Four estimates tested against bounds for the transverse-field Ising model on the complete bipartite graph of 3 + 3 sites

The bonds ⟨ij⟩ are 1–4, 1–5, 1–6, 2–4, 2–5, 2–6, 3–4, 3–5, 3–6. With Pauli matrices, H = Σ J ZᵢZⱼ − Σ h Xᵢ. On which side of the lowest eigenvalue E₀ do the usual estimates from three moments of a state φ fall?
  (a) J = 1; h = 3; φ is built from a configuration of lowest energy
  (b) J = 1; h = 2; φ is built from a configuration of lowest energy
  (c) J = 2; h = 3; φ is built from a configuration of lowest energy

Bounds are rounded outwards (lower ones down, upper ones up), while estimates and Ritz values are rounded to the nearest. Percentages come from the rounded numbers as printed.

(a) No off-diagonal element is positive, so by Perron–Frobenius some ground state is nonnegative and has every symmetry. Up to the site permutations (1 4 2 5 3 6) and (1 2), and flipping all spins, the amplitudes (with their weights) are ψ₁ on ↑↑↑↑↑↑ (2), ψ₂ on ↓↑↑↑↑↑ (12), ψ₃ on ↓↓↑↑↑↑ (12), ψ₄ on ↓↑↑↓↑↑ (18), ψ₅ on ↓↓↓↑↑↑ (2), ψ₆ on ↓↓↑↓↑↑ (18). The weight w counts the configurations that share an amplitude. H is symmetric for the squared norm Σ wψ², and ⟨H⟩ = Σ wψ(Hψ)/Σ wψ². On the amplitudes, H acts as
  (Hψ)₁ = 9ψ₁ − 18ψ₂
  (Hψ)₂ = −3ψ₁ + 3ψ₂ − 6ψ₃ − 9ψ₄
  (Hψ)₃ = −6ψ₂ − 3ψ₃ − 3ψ₅ − 9ψ₆
  (Hψ)₄ = −6ψ₂ + ψ₄ − 12ψ₆
  (Hψ)₅ = −18ψ₃ − 9ψ₅
  (Hψ)₆ = −6ψ₃ − 12ψ₄ − ψ₆

φ = (0, 0, 0, 0, 1, 0) has Hφ = (0, 0, −3, 0, −9, 0) and H²φ = (0, 18, 36, 0, 135, 18). Its means of H, H² and H³ are −18/2, 270/2, −3726/2, so its energy is η = −9, with variance σ² = 54 and third central moment κ = 324. In the span of φ and Hφ, the Ritz values are η + y ± √(y² + σ²) with y = κ/(2σ²), here −6 ± √(9 + 54) ≈ −13.937, 1.937, and φ's squared overlap with the lower state is p = [1 + y/√(y² + σ²)]/2 ≈ 0.689.

For any positive ψ, the lowest level is a weighted average of the entry-by-entry ratios Hψ/ψ, as the overlap of ψ with that nonnegative ground state shows. So the least ratio is a lower bound (Barta), while ⟨H⟩ is an upper bound. ψ = (9, 14, 24, 15, 44, 18) gives Hψ = (−171, −264, −450, −285, −828, −342), with ratios of about −19, −18.86, −18.75, −19, −18.82, −19. The least gives E₀ ≥ −19, and ⟨H⟩ = (−3078 − 44352 − 129600 − 76950 − 72864 − 110808)/(162 + 2352 + 6912 + 4050 + 3872 + 5832) ≤ −18.8805.

Hence −19 ≤ E₀ ≤ −18.8805, a gap of 1.2% of the trial energy's depth below the best unsymmetrized configuration (at −9). Numerically (uncertified) E₀ ≈ −18.8817, so the lower bound has 99% of the slack.

Set against that enclosure, the estimates from φ (with the Ritz values and p unrounded) are
  Weinstein, η − σ: −16.348, above E₀
  Temple, η − σ²/(β − η) with the upper Ritz value for β: −13.937, above E₀
  Davidson, which multiplies the lower Ritz value's gain on η by 2 − p: −15.473, above E₀
  connected moments, η − σ⁴/κ: −18.000, above E₀
Temple's formula has returned the lower Ritz value, an upper bound: it needs a β that is at most the second level. Weinstein's interval η ± σ always holds some level, but here not the lowest.

(b) Now
  (Hψ)₁ = 9ψ₁ − 12ψ₂
  (Hψ)₂ = −2ψ₁ + 3ψ₂ − 4ψ₃ − 6ψ₄
  (Hψ)₃ = −4ψ₂ − 3ψ₃ − 2ψ₅ − 6ψ₆
  (Hψ)₄ = −4ψ₂ + ψ₄ − 8ψ₆
  (Hψ)₅ = −12ψ₃ − 9ψ₅
  (Hψ)₆ = −4ψ₃ − 8ψ₄ − ψ₆

φ = (0, 0, 0, 0, 1, 0) has Hφ = (0, 0, −2, 0, −9, 0) and H²φ = (0, 8, 24, 0, 105, 8). Its means of H, H² and H³ are −18/2, 210/2, −2466/2, so η = −9, with σ² = 24 and κ = 144. The Ritz values are −6 ± √(9 + 24) ≈ −11.745, −0.255, and p ≈ 0.761.

ψ = (5, 9, 20, 9, 52, 12) gives Hψ = (−63, −117, −272, −123, −708, −164), with ratios of about −12.6, −13, −13.6, −13.67, −13.62, −13.67. The least gives E₀ ≥ −41/3 ≥ −13.6667, and ⟨H⟩ = (−630 − 12636 − 65280 − 19926 − 73632 − 35424)/(50 + 972 + 4800 + 1458 + 5408 + 2592) ≤ −13.5816.

Hence −13.6667 ≤ E₀ ≤ −13.5816, a gap of 1.9% of the trial energy's depth below the best unsymmetrized configuration (at −9). Numerically E₀ ≈ −13.5836, so the lower bound has 98% of the slack.

Set against that enclosure, the estimates from φ (with the Ritz values and p unrounded) are
  Weinstein: −13.899, below E₀
  Temple: −11.745, above E₀
  Davidson: −12.400, above E₀
  connected moments: −13.000, above E₀

(c) Now
  (Hψ)₁ = 18ψ₁ − 18ψ₂
  (Hψ)₂ = −3ψ₁ + 6ψ₂ − 6ψ₃ − 9ψ₄
  (Hψ)₃ = −6ψ₂ − 6ψ₃ − 3ψ₅ − 9ψ₆
  (Hψ)₄ = −6ψ₂ + 2ψ₄ − 12ψ₆
  (Hψ)₅ = −18ψ₃ − 18ψ₅
  (Hψ)₆ = −6ψ₃ − 12ψ₄ − 2ψ₆

φ = (0, 0, 0, 0, 1, 0) has Hφ = (0, 0, −3, 0, −18, 0) and H²φ = (0, 18, 72, 0, 378, 18). Its means of H, H² and H³ are −36/2, 756/2, −16200/2, so η = −18, with σ² = 54 and κ = 648. The Ritz values are −12 ± √(36 + 54) ≈ −21.487, −2.513, and p ≈ 0.816.

ψ = (1, 2, 6, 2, 21, 3) gives Hψ = (−18, −45, −138, −44, −486, −66), with ratios of about −18, −22.5, −23, −22, −23.14, −22. The least gives E₀ ≥ −162/7 ≥ −23.1429, and ⟨H⟩ = (−36 − 1080 − 9936 − 1584 − 20412 − 3564)/(2 + 48 + 432 + 72 + 882 + 162) ≤ −22.9111.

Hence −23.1429 ≤ E₀ ≤ −22.9111, a gap of 4.7% of the trial energy's depth below the best unsymmetrized configuration (at −18). Numerically E₀ ≈ −22.9312, so the lower bound has 91% of the slack.

Set against that enclosure, the estimates from φ (with the Ritz values and p unrounded) are
  Weinstein: −25.348, below E₀
  Temple: −21.487, above E₀
  Davidson: −22.128, above E₀
  connected moments: −22.500, above E₀